What an optimal T2′ certificate looks like

Example 1: phosphine oxide with its P–H3, P–H4 and P–H5 bonds stretched to 2.00 Å, in 6-31G*

Phosphine oxide (H₃OP, SMILES O=[PH3]), with its P–H3, P–H4 and P–H5 bonds stretched from 1.39 to 2.00 Å. Its nuclei are fixed at these points, in Å:
O 0 1.104 0
P 0 −0.348 0
H3 0.904 −1.202 1.566
H4 −1.809 −1.202 0
H5 0.904 −1.202 −1.566
We keep 14 electrons in 32 localized RHF/6-31G* orbitals, and freeze 12 core electrons. Filled in Hartree–Fock: 1 = sp(O), 2 = p(O), 3 = p′(O), 4 = σ(O–P), 5 = σ(P–H3), 6 = σ(P–H4), 7 = σ(P–H5). Empty: 8 = σ*(O–P), 9 = σ*(P–H3), 10 = σ*(P–H4), 11 = σ*(P–H5). Outer (empty, and beyond the valence shells): 12–20 = s, px, py, pz, dxy, dyz, dz², dxz, dx²−y² on O; 21–29 = s, px, py, pz, dxy, dyz, dz², dxz, dx²−y² on P; 30 = s on H3; 31 = s on H4; 32 = s on H5.

H is the Hamiltonian in these orbitals, defined by its integrals rounded to doubles, and E₀ is its lowest singlet energy, in this finite basis and not the continuum. Energies are in millihartree, measured from the Hartree–Fock energy, rounded to −417.08192 hartree. Hartree–Fock means the solution that our iterations reach, which need not be the lowest. Bounds are proved, rounding errors included, and other numbers are only computed. The bounds are rounded outwards, and the windows between them come from the printed numbers. A solve can stop short of its optimum, usually by under 0.1 millihartree, so two solves of the same program can differ slightly.

A lower bound L comes from a semidefinite program that writes H − L as a sum of squares, plus terms that vanish at this electron number and spin. The P, Q and G conditions supply the squares O†O in which O is a sum of terms a_p a_q (P), of terms a†_p a†_q (Q), or of terms a†_p a_q and a constant (G). The T2′ condition supplies (C + u)†(C + u) + (C + v)(C + v)†, whose three-body parts cancel. Here C is a sum of cubic terms a†_p a_q a_r, and u and v are sums of single annihilators. We use the doublet part of T2′, in which C has spin ½ and is a sum of terms E_pq a_r, where E_pq = a†_p↑ a_q↑ + a†_p↓ a_q↓. The dual program minimizes the energy over one- and two-electron density matrices that give the vanishing terms a zero mean and no allowed square a negative one. No real state need have these relaxed density matrices. A square's mean is a quadratic form in its coefficients, so each condition says that this form's matrix has no negative eigenvalue. To write it, we normal-order the terms with respect to Hartree–Fock, and count distinct products of spin-orbital operators as orthonormal.

An upper bound comes from a trial state, for which we try two or more choices of orbitals and starting point, suggested by a rough solve with T2′, and keep the most promising. Apart from the bound, we compute the state's second-order perturbation correction, from a random sample of its terms if there are too many to sum. After the rough solve, each solve starts near the trial state's density matrices or from an earlier solution, so a relaxed value that hardly affects the lower bound can stay too close to the trial state's.

A selected-CI trial state of about 1.7 million determinants in localized orbitals gives E₀ ≤ −367.9, and second-order perturbation theory would lower its energy by 8.7. P, Q and G give E₀ ≥ −487.2, so the window between the bounds is 119.3 wide. Adding T2′ gives E₀ ≥ −383.6, a window of 15.7.

Where the energy is. The pair energy of two occupied orbitals is the mean of the terms of H that move an electron from each into the empty orbitals.
pair (a selection) | in the trial state | relaxed, with P, Q and G | relaxed, with T2′ too
1,1: sp(O), sp(O) | −15.8 | −26.3 | −16.7
1,3: sp(O), p′(O) | −21.7 | −26.8 | −23.0
1,4: sp(O), σ(O–P) | −8.4 | −9.1 | −9.0
2,2: p(O), p(O) | −19.0 | −25.3 | −19.6
2,3: p(O), p′(O) | −32.5 | −37.5 | −33.6
2,4: p(O), σ(O–P) | −23.6 | −30.3 | −24.8
2,6: p(O), σ(P–H4) | −4.3 | −6.9 | −4.8
3,5: p′(O), σ(P–H3) | −3.7 | −5.9 | −4.2
3,7: p′(O), σ(P–H5) | −3.7 | −5.9 | −4.2
4,4: σ(O–P), σ(O–P) | −14.9 | −24.7 | −15.6
5,7: σ(P–H3), σ(P–H5) | −6.9 | −11.4 | −7.7
6,6: σ(P–H4), σ(P–H4) | −28.4 | −35.2 | −29.2

Where the slack is. The certificate isn't unique, since a conserved quantity such as N̂ times an annihilator can be moved between C and u and v. We move all of those out of C, which makes its coefficients traceless. A block's weight is the sum of its squared coefficients, its rank counts its orthogonal squares that weigh over 1 millihartree, and its slack is the mean of its squares in the trial state. The slacks add up to the window, apart from rounding. A spin multiplet of squares counts once in the rank, and in full in the weight. With T2′, the ranks can depend on how many squares our solver starts with, and need not be what the optimum requires. With P, Q and G alone:
block | rank | weight | slack
singlet P | 322 | 28000 | 18.47
triplet P | 244 | 55000 | 12.57
singlet Q | 20 | 1700 | 7.81
triplet Q | 4 | 110 | 0.51
singlet G | 179 | 42000 | 59.14
triplet G | 107 | 20000 | 20.66
With T2′:
block | rank | weight | slack
singlet P | 114 | 8200 | 0.35
triplet P | 69 | 4200 | 0.03
singlet Q | 4 | 300 | 0.18
triplet Q | 0 | under 1 | 0.00
singlet G | 19 | 3800 | 1.90
triplet G | 7 | 40 | 0.00
T2′ | 36 | 61000 | 13.10

Dressed annihilators. The Hartree–Fock state is annihilated by a_s if s is empty and by a†_s if s is filled. So call a_s the leading term of s, in u if s is empty and in v if it is filled. Let Z be the Gram matrix of the T2′ squares' coefficients, shared equally between the two spins, and let W be its block on the leading terms. Column s of Z W⁻¹ defines a square τ_s with the coefficient 1 on the leading term of s and 0 on the other leading terms. With no repulsion, W could be f − μ on the empty orbitals and μ − f on the filled ones, for the Fock matrix f and a Fermi level μ. The table compares them, for the valence orbitals and one outer orbital of each type. It then gives, in thousandths, the trial state's mean of the leading term's square alone (n_s or 1 − n_s, for one spin), its mean of τ_s, and the mean of τ_s at the relaxed density matrices of P, Q and G, where a negative value is a violation. We start the solver with each W_ss near |f_ss − μ|. We stop it once the bound has settled, so a W_ss that hardly affects the bound can still be well off its optimal value.
orbital (a selection) | f_ss | W_ss | leading term alone | τ_s | τ_s, relaxed
1 sp(O) | −851 | 390 | 13.6 | 1.05 | −9.5
2 p(O) | −512 | 119 | 33.2 | 3.29 | −12.9
3 p′(O) | −512 | 119 | 33.3 | 3.26 | −12.9
4 σ(O–P) | −1117 | 644 | 16.0 | 0.91 | −12.0
5 σ(P–H3) | −549 | 207 | 53.3 | 2.57 | −24.3
6 σ(P–H4) | −548 | 207 | 53.5 | 2.57 | −24.3
7 σ(P–H5) | −549 | 207 | 53.3 | 2.57 | −24.3
8 σ*(O–P) | 430 | 348 | 13.7 | 0.87 | −6.1
9 σ*(P–H3) | 123 | 128 | 62.7 | 3.54 | −26.7
10 σ*(P–H4) | 123 | 128 | 63.2 | 3.46 | −26.8
11 σ*(P–H5) | 123 | 128 | 62.7 | 3.55 | −26.7
12 outer s(O) | 1840 | 1670 | 3.2 | 0.15 | −0.9
13 outer px(O) | 1297 | 1134 | 5.7 | 0.21 | −0.8
16 outer dxy(O) | 2232 | 2042 | 2.4 | 0.12 | −1.2
21 outer s(P) | 528 | 509 | 1.9 | 0.24 | −0.5
22 outer px(P) | 461 | 458 | 1.7 | 0.23 | −0.2
25 outer dxy(P) | 1039 | 913 | 3.9 | 0.27 | −1.9
30 outer s(H3) | 1006 | 872 | 0.9 | 0.12 | 0.0

Off the diagonal:
orbitals (a selection) | f_st | W_st
1,4 (occupied) | −326 | 275
5,7 (occupied) | −90 | 70
5,6 (occupied) | −89 | 69
4,5 (occupied) | −78 | 64
16,25 (empty) | 396 | 359
20,23 (empty) | −369 | −338
14,20 (empty) | 362 | 331
12,20 (empty) | −354 | −330

Double excitations. If the state has the amplitude t on the excitation i↑ j↓ → a↑ b↓, then to first order τ_a needs the term −t E_bj a_i and τ_i the term t E_jb a_a, in order to vanish on it. First-order perturbation theory with the diagonal of f gives t = −(ai|bj)/Δ, where Δ = f_aa + f_bb − f_ii − f_jj. The trial state's counterpart is ⟨a†_a↑ a†_b↓ a_j↓ a_i↑⟩.
i,j → a,b (a selection) | (ai|bj) | Δ | first-order t | trial state | coefficient in τ_a | in τ_i
1,1 → 14,14: sp(O), sp(O) → outer py(O), outer py(O) | 77 | 4378 | −0.018 | −0.023 | 0.024 | −0.014
2,2 → 10,10: p(O), p(O) → σ*(P–H4), σ*(P–H4) | 49 | 1270 | −0.039 | −0.047 | 0.048 | −0.065
2,2 → 13,13: p(O), p(O) → outer px(O), outer px(O) | 120 | 3618 | −0.033 | −0.032 | 0.036 | −0.014
2,5 → 9,9: p(O), σ(P–H3) → σ*(P–H3), σ*(P–H3) | −7 | 1307 | 0.005 | 0.022 | −0.027 | 0.025
2,6 → 10,10: p(O), σ(P–H4) → σ*(P–H4), σ*(P–H4) | 15 | 1306 | −0.011 | −0.048 | 0.055 | −0.051
2,7 → 11,11: p(O), σ(P–H5) → σ*(P–H5), σ*(P–H5) | −8 | 1307 | 0.006 | 0.023 | −0.027 | 0.026
3,3 → 9,9: p′(O), p′(O) → σ*(P–H3), σ*(P–H3) | 38 | 1270 | −0.030 | −0.036 | 0.036 | −0.049
3,3 → 11,11: p′(O), p′(O) → σ*(P–H5), σ*(P–H5) | 38 | 1270 | −0.030 | −0.035 | 0.036 | −0.048
3,5 → 9,9: p′(O), σ(P–H3) → σ*(P–H3), σ*(P–H3) | −13 | 1307 | 0.010 | 0.041 | −0.047 | 0.044
3,7 → 11,11: p′(O), σ(P–H5) → σ*(P–H5), σ*(P–H5) | 13 | 1307 | −0.010 | −0.041 | 0.047 | −0.044
4,2 → 8,10: σ(O–P), p(O) → σ*(O–P), σ*(P–H4) | 55 | 2182 | −0.025 | −0.025 | 0.023 | −0.028
4,4 → 8,8: σ(O–P), σ(O–P) → σ*(O–P), σ*(O–P) | 122 | 3094 | −0.039 | −0.042 | 0.038 | −0.045
5,7 → 9,9: σ(P–H3), σ(P–H5) → σ*(P–H3), σ*(P–H3) | −10 | 1344 | 0.007 | 0.028 | −0.038 | 0.020
6,6 → 10,10: σ(P–H4), σ(P–H4) → σ*(P–H4), σ*(P–H4) | 123 | 1342 | −0.092 | −0.159 | 0.153 | −0.170
6,6 → 10,11: σ(P–H4), σ(P–H4) → σ*(P–H4), σ*(P–H5) | 14 | 1342 | −0.010 | −0.028 | 0.033 | −0.048
6,7 → 10,10: σ(P–H4), σ(P–H5) → σ*(P–H4), σ*(P–H4) | −9 | 1343 | 0.007 | 0.027 | −0.038 | 0.020
7,7 → 9,11: σ(P–H5), σ(P–H5) → σ*(P–H3), σ*(P–H5) | 14 | 1344 | −0.010 | −0.028 | 0.027 | −0.045

Other terms. These are the largest coefficients of E_pq a_r in some of the τ_s. Before each we give the integral (sr|pq), to which its product with a†_s contributes.

τ_3, led by p′(O):
p,q,r | (sr|pq) | coefficient
18,18,3: outer dz²(O), outer dz²(O), p′(O) | 640 | −0.22
30,30,9: outer s(H3), outer s(H3), σ*(P–H3) | 47 | −0.22
32,32,11: outer s(H5), outer s(H5), σ*(P–H5) | −47 | 0.21
15,15,3: outer pz(O), outer pz(O), p′(O) | 587 | −0.21
17,17,3: outer dyz(O), outer dyz(O), p′(O) | 625 | −0.19
19,19,3: outer dxz(O), outer dxz(O), p′(O) | 621 | −0.19
1,1,3: sp(O), sp(O), p′(O) | 648 | −0.17
6,6,3: σ(P–H4), σ(P–H4), p′(O) | 232 | 0.16

τ_4, led by σ(O–P):
p,q,r | (sr|pq) | coefficient
4,4,4: σ(O–P), σ(O–P), σ(O–P) | 842 | −0.09
8,29,4: σ*(O–P), outer dx²−y²(P), σ(O–P) | 114 | −0.07
14,14,1: outer py(O), outer py(O), sp(O) | 6 | 0.06
1,1,1: sp(O), sp(O), sp(O) | 19 | 0.06
8,23,4: σ*(O–P), outer py(P), σ(O–P) | 132 | −0.05
20,20,8: outer dx²−y²(O), outer dx²−y²(O), σ*(O–P) | 123 | −0.05
28,28,8: outer dxz(P), outer dxz(P), σ*(O–P) | −52 | 0.05
12,14,1: outer s(O), outer py(O), sp(O) | −4 | 0.05

How the squares rebuild H. The term a†_s↑ a†_p↓ a_q↓ a_r↑ has the coefficient (sr|pq) in H. The T2′ squares supply it through products of a cubic term with a single operator from u or v, which can carry any of the four indices, and through products of two cubic terms. Up to rounding, the parts in each row add up to the integral.
integral (a selection) | value | single s | single r | single p | single q | two cubic terms | P | Q and G
(1,3|1,3) | 86 | 22 | 4 | 22 | 4 | −2 | 1 | 37
(1,3|12,15) | 71 | 29 | 9 | 6 | 14 | 11 | 0 | 3
(1,3|18,3) | 78 | 3 | 2 | 55 | 1 | 4 | 0 | 13
(2,4|2,4) | 79 | 4 | 23 | 4 | 23 | 5 | 1 | 19
(3,18|12,15) | 74 | 5 | 51 | 2 | −2 | 5 | 1 | 13
(4,8|4,8) | 122 | 26 | 20 | 26 | 20 | 7 | 2 | 22
(6,10|6,10) | 123 | 29 | 20 | 29 | 20 | 9 | 7 | 10
(10,31|10,31) | 96 | 1 | 25 | 1 | 25 | 11 | 32 | 0
(12,15|12,15) | 77 | 0 | 12 | 0 | 12 | 18 | 31 | 4

Example 2: phosphine with its P–H4 bond stretched to 1.95 Å, in 6-31G*

The definitions and methods carry over from above, with every symbol now referring to this example.

Phosphine (H₃P, SMILES P), with its P–H4 bond stretched from 1.39 to 1.95 Å. Its nuclei are fixed at these points, in Å:
P 0.067 0.131 0
H2 0.395 −0.772 1
H3 0.395 −0.772 −1
H4 −1.801 −0.427 0
We keep 8 electrons in 19 localized RHF/6-31G* orbitals, and freeze 10 core electrons. Filled in Hartree–Fock: 1 = sp(P), 2 = σ(P–H2), 3 = σ(P–H3), 4 = σ(P–H4). Empty: 5 = σ*(P–H2), 6 = σ*(P–H3), 7 = σ*(P–H4). Outer (empty, and beyond the valence shells): 8–16 = s, px, py, pz, dxy, dyz, dz², dxz, dx²−y² on P; 17 = s on H2; 18 = s on H3; 19 = s on H4.

Energies are in millihartree, measured from the Hartree–Fock energy, rounded to −342.38568 hartree.

A selected-CI trial state of about 1 million determinants in natural orbitals gives E₀ ≤ −146.2, and second-order perturbation theory would lower its energy by 0.02. P, Q and G give E₀ ≥ −179.4, so the window between the bounds is 33.2 wide. Adding T2′ gives E₀ ≥ −147.3, a window of 1.1.

Where the energy is.
pair (a selection) | in the trial state | relaxed, with P, Q and G | relaxed, with T2′ too
1,1: sp(P), sp(P) | −22.5 | −29.3 | −22.7
1,2: sp(P), σ(P–H2) | −8.7 | −10.3 | −8.8
1,4: sp(P), σ(P–H4) | −10.3 | −12.3 | −10.4
2,3: σ(P–H2), σ(P–H3) | −6.2 | −8.6 | −6.3
3,3: σ(P–H3), σ(P–H3) | −19.7 | −24.9 | −19.9
3,4: σ(P–H3), σ(P–H4) | −6.2 | −8.2 | −6.2
4,4: σ(P–H4), σ(P–H4) | −30.6 | −33.7 | −30.8

Where the slack is. With P, Q and G alone:
block | rank | weight | slack
singlet P | 124 | 14000 | 5.92
triplet P | 94 | 25000 | 5.38
singlet Q | 4 | 590 | 1.68
triplet Q | 0 | under 1 | 0.00
singlet G | 58 | 15000 | 14.08
triplet G | 39 | 8700 | 6.04
With T2′:
block | rank | weight | slack
singlet P | 56 | 5100 | 0.04
triplet P | 33 | 2900 | 0.01
singlet Q | 1 | 46 | 0.02
triplet Q | 0 | under 1 | 0.00
singlet G | 8 | 910 | 0.10
triplet G | 3 | 20 | 0.00
T2′ | 19 | 23000 | 0.80

Dressed annihilators.
orbital (a selection) | f_ss | W_ss | leading term alone | τ_s | τ_s, relaxed
1 sp(P) | −517 | 236 | 28.6 | 0.36 | −5.8
2 σ(P–H2) | −632 | 343 | 18.6 | 0.18 | −7.2
3 σ(P–H3) | −632 | 343 | 18.6 | 0.18 | −7.2
4 σ(P–H4) | −445 | 208 | 55.0 | 0.32 | −5.9
5 σ*(P–H2) | 398 | 297 | 16.2 | 0.13 | −4.6
6 σ*(P–H3) | 398 | 297 | 16.2 | 0.13 | −4.6
7 σ*(P–H4) | 153 | 86 | 55.2 | 0.41 | −5.7
8 outer s(P) | 537 | 464 | 2.4 | 0.02 | −0.1
9 outer px(P) | 479 | 410 | 2.2 | 0.02 | −0.1
12 outer dxy(P) | 945 | 779 | 4.0 | 0.03 | −1.9
17 outer s(H2) | 997 | 877 | 1.4 | 0.01 | 0.1

Off the diagonal:
orbitals (a selection) | f_st | W_st
1,2 (occupied) | −123 | 105
2,3 (occupied) | −93 | 81
1,4 (occupied) | −79 | 64
3,4 (occupied) | −50 | 42
6,18 (empty) | 333 | 278
7,19 (empty) | 218 | 166
13,18 (empty) | 181 | 156
5,13 (empty) | −123 | −114

Double excitations.
i,j → a,b (a selection) | (ai|bj) | Δ | first-order t | trial state | coefficient in τ_a | in τ_i
1,1 → 5,5: sp(P), sp(P) → σ*(P–H2), σ*(P–H2) | 41 | 1830 | −0.022 | −0.039 | 0.038 | −0.045
1,1 → 7,7: sp(P), sp(P) → σ*(P–H4), σ*(P–H4) | 41 | 1340 | −0.031 | −0.041 | 0.040 | −0.061
1,1 → 7,12: sp(P), sp(P) → σ*(P–H4), outer dxy(P) | −40 | 2132 | 0.019 | 0.027 | −0.031 | 0.026
1,1 → 10,10: sp(P), sp(P) → outer py(P), outer py(P) | 40 | 1938 | −0.021 | −0.026 | 0.026 | −0.019
1,2 → 5,5: sp(P), σ(P–H2) → σ*(P–H2), σ*(P–H2) | −10 | 1945 | 0.005 | 0.022 | −0.021 | 0.019
1,3 → 5,14: sp(P), σ(P–H3) → σ*(P–H2), outer dz²(P) | −22 | 2486 | 0.009 | 0.013 | −0.014 | 0.013
1,4 → 7,16: sp(P), σ(P–H4) → σ*(P–H4), outer dx²−y²(P) | 23 | 2081 | −0.011 | −0.019 | 0.017 | −0.008
1,4 → 8,9: sp(P), σ(P–H4) → outer s(P), outer px(P) | −18 | 1978 | 0.009 | 0.010 | −0.011 | 0.006
2,1 → 14,5: σ(P–H2), sp(P) → outer dz²(P), σ*(P–H2) | 15 | 2486 | −0.006 | −0.010 | 0.011 | −0.010
2,2 → 13,13: σ(P–H2), σ(P–H2) → outer dyz(P), outer dyz(P) | 38 | 3554 | −0.011 | −0.012 | 0.013 | −0.010
2,3 → 6,5: σ(P–H2), σ(P–H3) → σ*(P–H3), σ*(P–H2) | 10 | 2060 | −0.005 | −0.010 | 0.008 | −0.008
2,4 → 7,5: σ(P–H2), σ(P–H4) → σ*(P–H4), σ*(P–H2) | 9 | 1628 | −0.006 | −0.013 | 0.012 | −0.010
3,1 → 15,7: σ(P–H3), sp(P) → outer dxz(P), σ*(P–H4) | 20 | 2236 | −0.009 | −0.011 | 0.013 | −0.013
3,2 → 6,5: σ(P–H3), σ(P–H2) → σ*(P–H3), σ*(P–H2) | 16 | 2060 | −0.008 | −0.010 | 0.009 | −0.008
3,3 → 6,6: σ(P–H3), σ(P–H3) → σ*(P–H3), σ*(P–H3) | 126 | 2060 | −0.061 | −0.087 | 0.080 | −0.080
3,3 → 14,14: σ(P–H3), σ(P–H3) → outer dz²(P), outer dz²(P) | 41 | 3142 | −0.013 | −0.014 | 0.015 | −0.014
3,3 → 18,18: σ(P–H3), σ(P–H3) → outer s(H3), outer s(H3) | 74 | 3258 | −0.023 | −0.025 | 0.027 | −0.015
4,1 → 7,7: σ(P–H4), sp(P) → σ*(P–H4), σ*(P–H4) | −6 | 1268 | 0.005 | 0.038 | −0.037 | 0.030
4,1 → 7,10: σ(P–H4), sp(P) → σ*(P–H4), outer py(P) | −21 | 1567 | 0.013 | 0.015 | −0.013 | 0.017
4,2 → 7,5: σ(P–H4), σ(P–H2) → σ*(P–H4), σ*(P–H2) | 19 | 1628 | −0.012 | −0.014 | 0.013 | −0.014
4,4 → 7,7: σ(P–H4), σ(P–H4) → σ*(P–H4), σ*(P–H4) | 135 | 1196 | −0.113 | −0.198 | 0.206 | −0.203
4,4 → 19,19: σ(P–H4), σ(P–H4) → outer s(H4), outer s(H4) | 66 | 2962 | −0.022 | −0.017 | 0.023 | −0.010

Other terms.

τ_1, led by sp(P):
p,q,r | (sr|pq) | coefficient
7,12,1: σ*(P–H4), outer dxy(P), sp(P) | −60 | 0.13
6,13,1: σ*(P–H3), outer dyz(P), sp(P) | −59 | 0.10
5,13,1: σ*(P–H2), outer dyz(P), sp(P) | 59 | −0.10
8,10,1: outer s(P), outer py(P), sp(P) | 68 | −0.09
19,19,7: outer s(H4), outer s(H4), σ*(P–H4) | 33 | −0.09
9,12,1: outer px(P), outer dxy(P), sp(P) | −32 | 0.09
10,8,1: outer py(P), outer s(P), sp(P) | 68 | −0.08
7,1,12: σ*(P–H4), sp(P), outer dxy(P) | −40 | 0.08

τ_3, led by σ(P–H3):
p,q,r | (sr|pq) | coefficient
18,18,3: outer s(H3), outer s(H3), σ(P–H3) | 490 | −0.23
18,18,6: outer s(H3), outer s(H3), σ*(P–H3) | −140 | 0.20
18,6,18: outer s(H3), σ*(P–H3), outer s(H3) | −75 | 0.14
18,6,6: outer s(H3), σ*(P–H3), σ*(P–H3) | −59 | 0.12
6,13,3: σ*(P–H3), outer dyz(P), σ(P–H3) | 71 | −0.12
6,18,3: σ*(P–H3), outer s(H3), σ(P–H3) | 122 | −0.11
6,6,3: σ*(P–H3), σ*(P–H3), σ(P–H3) | 522 | −0.11
3,3,6: σ(P–H3), σ(P–H3), σ*(P–H3) | −69 | 0.11

τ_12, led by outer dxy(P):
p,q,r | (sr|pq) | coefficient
1,1,4: sp(P), sp(P), σ(P–H4) | −27 | −0.03
7,1,1: σ*(P–H4), sp(P), sp(P) | −40 | −0.03
12,1,1: outer dxy(P), sp(P), sp(P) | 59 | 0.02
1,1,7: sp(P), sp(P), σ*(P–H4) | −60 | −0.02
7,4,12: σ*(P–H4), σ(P–H4), outer dxy(P) | 101 | 0.02
9,8,1: outer px(P), outer s(P), sp(P) | 26 | 0.02
1,4,1: sp(P), σ(P–H4), sp(P) | −26 | −0.02
4,1,1: σ(P–H4), sp(P), sp(P) | −26 | −0.02

How the squares rebuild H.
integral (a selection) | value | single s | single r | single p | single q | two cubic terms | P | Q and G
(1,3|8,11) | −14 | −7 | −3 | 0 | −1 | −3 | 0 | 0
(1,4|1,7) | 28 | 13 | −3 | 13 | 2 | 1 | 1 | 0
(1,4|1,12) | −26 | −5 | 0 | −4 | −15 | −1 | 0 | −1
(1,4|5,15) | −18 | −10 | 0 | 0 | −5 | −2 | 0 | −1
(2,17|5,17) | −75 | −12 | −29 | −1 | −24 | 2 | −11 | −1
(3,6|3,6) | 126 | 25 | 28 | 25 | 28 | −1 | 13 | 7
(3,6|13,6) | −44 | −12 | −6 | −6 | −10 | −10 | 3 | −4
(4,7|4,7) | 135 | 39 | 18 | 39 | 18 | 7 | 8 | 6
(5,17|5,17) | 86 | 1 | 12 | 1 | 12 | −2 | 63 | 0
(7,19|7,19) | 96 | 3 | 37 | 3 | 37 | 1 | 16 | −1

Example 3: methylenephosphorane with its C–P bond stretched to 4.20 Å, in 6-31G*

The definitions and methods carry over from above, with every symbol now referring to this example.

Methylenephosphorane (CH₅P, SMILES C=[PH3]), with its C–P bond stretched from 1.69 to 4.20 Å. Its nuclei are fixed at these points, in Å:
C −2.945 0.237 0
P 1.243 −0.076 0
H3 −3.365 −0.208 −0.899
H4 −3.365 −0.208 0.899
H5 1.764 0.62 −1.072
H6 2.221 −1.114 0
H7 1.764 0.62 1.072
We keep 14 electrons in 36 localized RHF/6-31G* orbitals, and freeze 12 core electrons. Filled in Hartree–Fock: 1 = sp(C), 2 = σ(C–H3), 3 = σ(C–H4), 4 = sp(P), 5 = σ(P–H5), 6 = σ(P–H6), 7 = σ(P–H7). Empty: 8 = p(C), 9 = σ*(C–H3), 10 = σ*(C–H4), 11 = σ*(P–H5), 12 = σ*(P–H6), 13 = σ*(P–H7). Outer (empty, and beyond the valence shells): 14–22 = s, px, py, pz, dxy, dyz, dz², dxz, dx²−y² on C; 23–31 = s, px, py, pz, dxy, dyz, dz², dxz, dx²−y² on P; 32 = s on H3; 33 = s on H4; 34 = s on H5; 35 = s on H6; 36 = s on H7.

Energies are in millihartree, measured from the Hartree–Fock energy, rounded to −381.31469 hartree.

A selected-CI trial state of about 500,000 determinants in localized orbitals gives E₀ ≤ −251.7, and second-order perturbation theory would lower its energy by 4.3. P, Q and G give E₀ ≥ −321.9, so the window between the bounds is 70.2 wide. Adding T2′ gives E₀ ≥ −258.2, a window of 6.5.

Where the energy is.
pair (a selection) | in the trial state | relaxed, with P, Q and G | relaxed, with T2′ too
1,1: sp(C), sp(C) | −32.8 | −35.9 | −33.4
1,2: sp(C), σ(C–H3) | −12.6 | −13.7 | −13.1
2,3: σ(C–H3), σ(C–H4) | −10.6 | −13.0 | −11.3
3,3: σ(C–H4), σ(C–H4) | −23.4 | −29.7 | −24.0
4,4: sp(P), sp(P) | −21.4 | −27.0 | −22.0
4,6: sp(P), σ(P–H6) | −8.8 | −11.3 | −9.5
4,7: sp(P), σ(P–H7) | −8.7 | −11.1 | −9.3
6,6: σ(P–H6), σ(P–H6) | −19.7 | −25.3 | −20.2
7,7: σ(P–H7), σ(P–H7) | −19.2 | −25.2 | −19.7

Where the slack is. With P, Q and G alone:
block | rank | weight | slack
singlet P | 395 | 35000 | 13.22
triplet P | 313 | 62000 | 8.76
singlet Q | 11 | 1400 | 3.90
triplet Q | 2 | 4.0 | 0.00
singlet G | 162 | 39000 | 30.78
triplet G | 108 | 22000 | 13.40
With T2′:
block | rank | weight | slack
singlet P | 144 | 12000 | 0.23
triplet P | 64 | 4900 | 0.03
singlet Q | 1 | 120 | 0.07
triplet Q | 0 | under 1 | 0.00
singlet G | 36 | 3000 | 0.69
triplet G | 5 | 57 | 0.00
T2′ | 40 | 62000 | 5.38

Dressed annihilators. Here W is nearly singular, so in forming the τ_s we don't count the leading term of 8.
orbital (a selection) | f_ss | W_ss | leading term alone | τ_s | τ_s, relaxed
1 sp(C) | −415 | 70 | 56.5 | 2.80 | 12.5
2 σ(C–H3) | −702 | 346 | 15.6 | 0.49 | −5.9
3 σ(C–H4) | −702 | 347 | 15.6 | 0.49 | −5.9
4 sp(P) | −446 | 133 | 24.2 | 0.97 | −1.4
5 σ(P–H5) | −621 | 303 | 16.8 | 0.50 | −8.9
6 σ(P–H6) | −596 | 284 | 18.1 | 0.50 | −8.8
7 σ(P–H7) | −621 | 303 | 16.8 | 0.50 | −8.9
8 p(C) | 127 | 23 | 46.4 | – | –
9 σ*(C–H3) | 622 | 507 | 10.9 | 0.19 | −2.8
10 σ*(C–H4) | 622 | 507 | 10.9 | 0.19 | −2.8
11 σ*(P–H5) | 418 | 340 | 14.6 | 0.26 | −3.6
12 σ*(P–H6) | 393 | 320 | 16.1 | 0.28 | −4.0
13 σ*(P–H7) | 418 | 340 | 14.6 | 0.26 | −3.6
14 outer s(C) | 1031 | 861 | 2.4 | 0.08 | −0.2
15 outer px(C) | 812 | 641 | 2.4 | 0.10 | −0.7
18 outer dxy(C) | 2042 | 1790 | 1.0 | 0.04 | −0.7
23 outer s(P) | 523 | 448 | 1.8 | 0.10 | −0.4
24 outer px(P) | 486 | 424 | 4.0 | 0.16 | −0.3
27 outer dxy(P) | 1091 | 960 | 3.7 | 0.11 | −1.3
32 outer s(H3) | 920 | 776 | 1.3 | 0.06 | 0.1

Off the diagonal:
orbitals (a selection) | f_st | W_st
2,3 (occupied) | −126 | 106
1,2 (occupied) | −110 | 92
4,5 (occupied) | −106 | 92
4,6 (occupied) | −101 | 88
10,33 (empty) | 409 | 343
13,36 (empty) | 337 | 283
12,35 (empty) | 324 | 269
19,21 (empty) | 224 | 193

Double excitations.
i,j → a,b (a selection) | (ai|bj) | Δ | first-order t | trial state | coefficient in τ_a | in τ_i
1,1 → 8,8: sp(C), sp(C) → p(C), p(C) | 69 | 1084 | −0.064 | −0.196 | – | −0.188
1,1 → 8,22: sp(C), sp(C) → p(C), outer dx²−y²(C) | 64 | 2947 | −0.022 | −0.029 | – | −0.020
1,1 → 9,9: sp(C), sp(C) → σ*(C–H3), σ*(C–H3) | 34 | 2074 | −0.016 | −0.021 | 0.020 | −0.030
1,1 → 16,16: sp(C), sp(C) → outer py(C), outer py(C) | 51 | 2418 | −0.021 | −0.020 | 0.028 | −0.007
1,2 → 9,9: sp(C), σ(C–H3) → σ*(C–H3), σ*(C–H3) | −13 | 2361 | 0.006 | 0.015 | −0.016 | 0.005
2,1 → 9,16: σ(C–H3), sp(C) → σ*(C–H3), outer py(C) | −32 | 2533 | 0.013 | 0.013 | −0.015 | 0.013
2,2 → 9,9: σ(C–H3), σ(C–H3) → σ*(C–H3), σ*(C–H3) | 155 | 2648 | −0.059 | −0.079 | 0.076 | −0.067
2,3 → 8,8: σ(C–H3), σ(C–H4) → p(C), p(C) | 19 | 1658 | −0.011 | −0.015 | – | −0.004
2,3 → 9,10: σ(C–H3), σ(C–H4) → σ*(C–H3), σ*(C–H4) | 40 | 2648 | −0.015 | −0.016 | 0.016 | −0.014
3,3 → 8,8: σ(C–H4), σ(C–H4) → p(C), p(C) | 39 | 1658 | −0.024 | −0.028 | – | −0.034
3,3 → 33,33: σ(C–H4), σ(C–H4) → outer s(H4), outer s(H4) | 73 | 3244 | −0.023 | −0.026 | 0.030 | −0.020
4,4 → 12,12: sp(P), sp(P) → σ*(P–H6), σ*(P–H6) | 37 | 1678 | −0.022 | −0.037 | 0.035 | −0.034
4,4 → 13,13: sp(P), sp(P) → σ*(P–H7), σ*(P–H7) | 37 | 1728 | −0.021 | −0.036 | 0.034 | −0.032
4,4 → 24,24: sp(P), sp(P) → outer px(P), outer px(P) | 46 | 1864 | −0.025 | −0.030 | 0.030 | −0.006
4,4 → 31,31: sp(P), sp(P) → outer dx²−y²(P), outer dx²−y²(P) | 61 | 2750 | −0.022 | −0.026 | 0.024 | −0.011
4,6 → 12,12: sp(P), σ(P–H6) → σ*(P–H6), σ*(P–H6) | −9 | 1828 | 0.005 | 0.020 | −0.019 | 0.010
4,7 → 13,13: sp(P), σ(P–H7) → σ*(P–H7), σ*(P–H7) | −9 | 1903 | 0.005 | 0.019 | −0.018 | 0.009
5,5 → 29,29: σ(P–H5), σ(P–H5) → outer dz²(P), outer dz²(P) | 40 | 3284 | −0.012 | −0.013 | 0.013 | −0.013
5,5 → 34,34: σ(P–H5), σ(P–H5) → outer s(H5), outer s(H5) | 74 | 3262 | −0.023 | −0.025 | 0.025 | −0.012
6,6 → 12,12: σ(P–H6), σ(P–H6) → σ*(P–H6), σ*(P–H6) | 126 | 1978 | −0.064 | −0.091 | 0.083 | −0.076
6,6 → 31,31: σ(P–H6), σ(P–H6) → outer dx²−y²(P), outer dx²−y²(P) | 43 | 3050 | −0.014 | −0.014 | 0.015 | −0.014
6,6 → 35,35: σ(P–H6), σ(P–H6) → outer s(H6), outer s(H6) | 75 | 3212 | −0.023 | −0.025 | 0.025 | −0.012
7,7 → 13,13: σ(P–H7), σ(P–H7) → σ*(P–H7), σ*(P–H7) | 125 | 2078 | −0.060 | −0.084 | 0.077 | −0.070

Other terms.

τ_7, led by σ(P–H7):
p,q,r | (sr|pq) | coefficient
36,36,7: outer s(H7), outer s(H7), σ(P–H7) | 492 | −0.36
13,13,7: σ*(P–H7), σ*(P–H7), σ(P–H7) | 523 | −0.22
7,7,7: σ(P–H7), σ(P–H7), σ(P–H7) | 614 | −0.20
36,36,13: outer s(H7), outer s(H7), σ*(P–H7) | −140 | 0.19
36,13,13: outer s(H7), σ*(P–H7), σ*(P–H7) | −59 | 0.15
36,13,36: outer s(H7), σ*(P–H7), outer s(H7) | −75 | 0.14
13,7,13: σ*(P–H7), σ(P–H7), σ*(P–H7) | 125 | −0.13
36,7,36: outer s(H7), σ(P–H7), outer s(H7) | 74 | −0.13

τ_9, led by σ*(C–H3):
p,q,r | (sr|pq) | coefficient
9,2,2: σ*(C–H3), σ(C–H3), σ(C–H3) | 155 | 0.08
8,8,2: p(C), p(C), σ(C–H3) | 116 | 0.06
2,2,1: σ(C–H3), σ(C–H3), sp(C) | 44 | 0.06
1,1,2: sp(C), sp(C), σ(C–H3) | 106 | 0.06
32,32,1: outer s(H3), outer s(H3), sp(C) | 37 | 0.06
3,3,2: σ(C–H4), σ(C–H4), σ(C–H3) | 94 | 0.06
9,2,9: σ*(C–H3), σ(C–H3), σ*(C–H3) | −11 | −0.06
18,18,2: outer dxy(C), outer dxy(C), σ(C–H3) | 120 | 0.05

How the squares rebuild H.
integral (a selection) | value | single s | single r | single p | single q | two cubic terms | P | Q and G
(1,2|1,2) | 22 | −2 | 14 | −2 | 14 | −5 | 2 | 0
(3,10|3,10) | 155 | 22 | 42 | 22 | 42 | 1 | 15 | 10
(4,5|4,11) | 19 | 6 | −1 | 5 | 7 | 0 | 2 | 0
(4,6|4,12) | 20 | 6 | −1 | 6 | 7 | 0 | 2 | 0
(5,34|11,34) | −75 | −11 | −27 | −1 | −22 | 2 | −16 | −1
(6,12|6,12) | 126 | 20 | 31 | 20 | 31 | −2 | 15 | 11
(6,35|12,35) | −76 | −10 | −29 | −1 | −23 | 3 | −15 | −1
(8,18|8,18) | 92 | 0 | 30 | 0 | 30 | 1 | 30 | 1
(8,22|8,22) | 96 | 0 | 14 | 0 | 14 | 7 | 59 | 2